Proving the ground-state spin of two spin-3/2 ions joined by a ligand at 90° as the hopping varies

The cluster has eight orbitals and 10 electrons, with model parameters in eV:
- ions A and B: orbitals d₁, d₂ and d₃ at ε = −18; U = 8, J = 1
- ligand L: orbitals x and y at ε = −6; U = 4, J = 1.2
Each atom has Σ εᵢnᵢ + U Σ nᵢ↑nᵢ↓, plus Kanamori's (U − 5J/2)nᵢnⱼ − 2J Sᵢ·Sⱼ + J(c†ᵢ↑c†ᵢ↓cⱼ↓cⱼ↑ + h.c.) for each pair of its orbitals. The hopping −t Σσ (c†ᵢσ cⱼσ + h.c.) has t = 1.06 for A(d₁)–L(x), A(d₁)–L(y) and B(d₁)–L(y); t = −1.06 for B(d₁)–L(x); t = −0.1 for A(d₁)–B(d₁).

Let H(λ) be this Hamiltonian with every hopping multiplied by λ. E(S) is the finite model's lowest energy with 10 electrons and total spin S. Which spin is lowest at each point of 1.6 ≤ λ ≤ 2.4?

Lower bounds are rounded down, intervals where the spin is proved are rounded inwards, and those that contain a crossing outwards. Percentages come from the printed intervals.

Values on a grid prove nothing in between, but each E is a minimum of functions linear in λ, and so is concave. It therefore lies above the chord through any two lower bounds, between their points, and below the straight line ⟨H(λ)⟩ of any one trial state, whose slope is that state's hopping energy per unit λ. The lower bounds below come from verified Cholesky factorizations (the numbers of multiplets are 1512 for S = 1 and 28 for S = 3; 5.9 s in all), and the lines from the lowest state at each point, rounded upwards.

λ | E(1) ≥ | line above E(1) | E(3) ≥ | line above E(3) | other spins ≥
1.6 | −93.0838 | −88.791 − 2.6829λ | −93.1634 | −88.7725 − 2.7442λ | −93.1175
2 | −94.1775 | −88.6227 − 2.7773λ | −94.2791 | −88.626 − 2.8264λ | −94.2210
2.2 | −94.7435 | −85.9034 − 4.0182λ | −94.8472 | −88.569 − 2.8537λ | −94.7840
2.3 | −95.1466 | −85.8463 − 4.0435λ | −95.1332 | −88.5435 − 2.865λ | −95.1112
2.4 | −95.5614 | −82.8768 − 5.2851λ | −95.4202 | −88.5198 − 2.8751λ | −95.5488

The lines above E(3) from λ = 1.6 and 2 meet at λ ≈ 1.78224, at a height of −93.6633. The nearest rival chord, under the other spins, is at −93.6203 there and clears both ends too, so S = 3 on that whole interval. Between λ = 2.2 and 2.3, the chord under E(1) minus the line −88.569 − 2.8537λ above E(3) goes from 0.10364 to −0.01409, which gives S = 3 from 2.2 up to 2.288. Between λ = 2.3 and 2.2, the chord under E(3) minus the line −85.8463 − 4.0435λ above E(1) goes from 0.01315 to −0.1052, which gives S = 1 from 2.3 down to 2.2889. The points were chosen one at a time, each near the middle of a long stretch that was still open. Using every interval's chords and the lines from its two ends, they decide this much:

point added | proved | share of the range left open
1.6 and 2.4 | S = 3 on (1.6, 1.755); S = 1 on (2.395, 2.4) | 80%
2 | S = 3 on (1.6, 2.117); S = 1 on (2.394, 2.4) | 35%
2.2 | S = 3 on (1.6, 2.265); S = 1 on (2.392, 2.4) | 16%
2.3 | S = 3 on (1.6, 2.2883); S = 1 on (2.2889, 2.4) | 0.075%

The septet and the triplet cross somewhere in 2.2883 ≤ λ ≤ 2.2889. At λ = 2.3 their lines' slopes are −2.865 and −4.0435, so raising λ favours the triplet.